A band-filling lower bound for the Hubbard model on the triangular lattice at n = 1

Spin-½ electrons move on an infinite two-dimensional lattice. The bond vectors, in the lattice basis, are (1,0), (0,1), (1,1). Each site has six bonds.

  H = −Σ_bonds t T_ij + Σ_sites U d_i,

with T_ij = Σ_σ (c†_iσ c_jσ + h.c.), n_i = n_i↑ + n_i↓ and d_i = n_i↑ n_i↓. Here t = 1 and U = 6. There is n = 1 electron per site, and e is the ground-state energy per site. How well does Pauli's principle for the Hubbard operators bound e?

Bounds are rounded outwards (lower ones down, upper ones up). Gaps and percentages come from the printed numbers.

All sites are equivalent, so a ground state averaged over lattice symmetries and spin rotations has ⟨n_iσ⟩ = 1/2. Split c_σ into ξ_σ = c_σ(1 − n_−σ) and η_σ = c_σ n_−σ. Their mean anticommutators are 1/2 and 1/2, with no cross term. On a site Σ_σ η†η = 2d and ξ†η = 0, so for any μ and λ, H − μN is a quadratic form in (ξ, η). Each level ε of the hopping matrix gives it the block [[ε − μ, ε − λ], [ε − λ, ε − μ + 3]]. Since 0 ≤ A†A ≤ {A, A†} for any sum A of these operators, the matching block of occupations lies between 0 and diag(1/2, 1/2). Its least energy f is the sum of the negative eigenvalues of that diagonal matrix times the form's block. They solve E² − τE + D = 0, with τ the product's trace and D its determinant. With both spins,
  e ≥ μ + 2 avg f(ε),
where avg is the mean over the levels.

The band is ε = −2 cos k₁ − 2 cos k₂ − 2 cos(k₁ + k₂). Let w sum the products of t over the walks of j steps from the origin to each site. By j:
    1: 1 on (−1,−1), (−1,0), (0,−1), (0,1), (1,0), (1,1). Σw² = 6.
    2: 6 on (0,0); 2 on (−2,−1), (−1,−2), (−1,−1), (−1,0), (−1,1), (0,−1), (0,1), (1,−1), (1,0), (1,1), (1,2), (2,1); 1 on (−2,−2), (−2,0), (0,−2), (0,2), (2,0), (2,2). Σw² = 90.
    3: 15 on 6 sites; 12 on (0,0); 6 on 12 sites; 3 on 12 sites; 1 on 6 sites. Σw² = 2040.
    4: 90 on (0,0); 60 on 6 sites; 48 on 6 sites; 34 on 6 sites; 16 on 12 sites; 12 on 6 sites; 6 on 6 sites; 4 on 12 sites; 1 on 6 sites. Σw² = 54810.
    5: 360 on (0,0); 340 on 6 sites; 220 on 6 sites; 200 on 6 sites; 120 on 12 sites; 75 on 6 sites; 40 on 6 sites; 35 on 12 sites; 20 on 6 sites; 10 on 12 sites; 5 on 12 sites; 1 on 6 sites. Σw² = 1588356.
    6: 2040 on (0,0); 1680 on 6 sites; 1320 on 6 sites; 1095 on 6 sites; 690 on 12 sites; 530 on 6 sites; 330 on 6 sites; 270 on 12 sites; 156 on 6 sites; 90 on 12 sites; 66 on 12 sites; 30 on 6 sites; 20 on 6 sites; 15 on 12 sites; 6 on 12 sites; 1 on 6 sites. Σw² = 47977776.
The moment M_j = avg ε^j is (−1)^j w at the start, and M_2j = Σw². These and longer walks give M_1 = 0, M_2 = 6, M_3 = −12, M_4 = 90, M_5 = −360, M_6 = 2040, M_7 = −10080 and M_8 = 54810.

A site's |t| add up to 6, so x = ε/6 lies in [−1, 1], and any polynomial p(x) ≤ f there gives a bound. It suffices that p ≤ 0, p ≤ τ and p² − τp + D ≥ 0, which exact root isolation confirms. The mean of x^j is M_j/6^j.
  μ = 1.3, λ = 0: τ = ε + 0.2, D = 0.1ε − 0.5525, p = −3.132x² + 3x − 0.815, and 1.3 + 2(−0.815 − 3.132 × 1/6) gives e ≥ −1.3740.
  μ = 2.1, λ = 0.7: τ = ε − 0.6, D = 0.05ε − 0.595, p = −0.648x⁴ − 2.554x³ − 3.337x² + 4.112x − 1.191, and 2.1 + 2(−1.191 − 3.337 × 1/6 − 2.554 × (−1/18) − 0.648 × 5/72) gives e ≥ −1.2006.
  μ = 2, λ = 0.5: τ = ε − 0.5, D = −0.5625, p = −1.087x⁶ + 1.218x⁵ + 3.016x⁴ − 1.696x³ − 4.257x² + 3.781x − 1.076, and 2 + 2(−1.076 − 4.257 × 1/6 − 1.696 × (−1/18) + 3.016 × 5/72 + 1.218 × (−5/108) − 1.087 × 85/1944) gives e ≥ −1.1716.
For the last, with each entry rounded from its exact value:
ε | τ | D | roots | f | p
−6 | −6.500 | −0.563 | −6.585, 0.085 | −6.585 | −6.707
−4.5 | −5.000 | −0.563 | −5.110, 0.110 | −5.110 | −5.119
−3 | −3.500 | −0.563 | −3.654, 0.154 | −3.654 | −3.685
−1.5 | −2.000 | −0.563 | −2.250, 0.250 | −2.250 | −2.250
0 | −0.500 | −0.563 | −1.041, 0.541 | −1.041 | −1.076
1.5 | 1.000 | −0.563 | −0.401, 1.401 | −0.401 | −0.411
3 | 2.500 | −0.563 | −0.208, 2.708 | −0.208 | −0.252
4.5 | 4.000 | −0.563 | −0.136, 4.136 | −0.136 | −0.300
6 | 5.500 | −0.563 | −0.100, 5.600 | −0.100 | −0.101

Upper bounds come from trial states. Uncorrelated sites, filled at random so as to minimize just the on-site terms, have energy 0. A Hartree–Fock state in a quadrupled cell (local spins up to 0.38, hardly any net spin) gives e ≤ −0.6521. Separate strips holding 5/6 of the bonds, in matrix-product states of bond dimension 120, give e ≤ −0.6532. A gap is the distance from a lower bound to −0.6532, relative to the energy 0.6532 gained over the uncorrelated sites.

Higher degrees use longer walks:
highest degree allowed | μ | λ | lower bound | gap | seconds
2 | 1.3 | 0 | −1.3740 | 110% | 0.2
4 | 2.1 | 0.7 | −1.2006 | 84% | 0.2
6 | 2 | 0.5 | −1.1716 | 79% | 0.2
8 | 2.11 | 0.51 | −1.1411 | 75% | 0.2
12 | 1.75 | 0.51 | −1.1382 | 74% | 0.8
16 | 1.82 | 0.52 | −1.1371 | 74% | 0.9
24 | 1.9 | 0.52 | −1.1370 | 74% | 5

Bounding the two parts of H separately gives −1.9912 for the free band (at degree 24) and 0 for the on-site term, a gap of 205%. The table's last row closes 64% of that. With λ = μ, so that no multiple of ξ†η = 0 is added to H − μ Σ c†c, degree 24 gives −1.4732 in place of −1.1370.

Anderson's bound instead spreads one cell of H − μN over equivalent terms of an operator h on the sites 00 01 10 11 12 21, numbered from 1, and takes its lowest level over all particle numbers. Sites are named by position, so 10 is the site at (1,0). The best weights, at μ = 3.69, round to
  h = −0.61(T_12 + T_13)/2 − 0.59 T_14 − 0.88(T_24 + T_34)/2 − 0.33(T_25 + T_36)/2 − 0.59(T_45 + T_46)/2 + 1.13 d_1 + 1.73(d_2 + d_3)/2 + 2.42 d_4 + 0.72(d_5 + d_6)/2 − 0.67 n_1 − 1.11(n_2 + n_3)/2 − 1.59 n_4 − 0.32(n_5 + n_6)/2.
With 0, 1, 2, … electrons the lowest levels are about 0.00, −2.29, −3.99, −4.53, −4.87, −5.091, −5.139, −5.01, −4.77, −4.24, −3.64, −2.81, −1.38. The proved minimum gives e ≥ −5.1395 + 3.69 = −1.4495. A separate certificate, not shown, has less rounded coefficients, and its own minimum over all particle numbers gives −1.4494.
Below, n varies, and new upper bounds are from mean-field states.
n | separate parts | degree 24 | cluster | upper bound
1/4 | −1.1899 | −1.1622 | −1.4404 | −1.0905
1/2 | −1.8400 | −1.6753 | −2.0588 | −1.4547
3/4 | −2.0716 | −1.6303 | −2.0133 | −1.2648
1 | −1.9912 | −1.1370 | −1.4494 | −0.6532
The cluster never beats the degree-24 bound here.

Result: −1.1370 ≤ e ≤ −0.6532, a gap of 74%. The lower bound comes from band filling at degree 24, by a separate certificate that is not shown.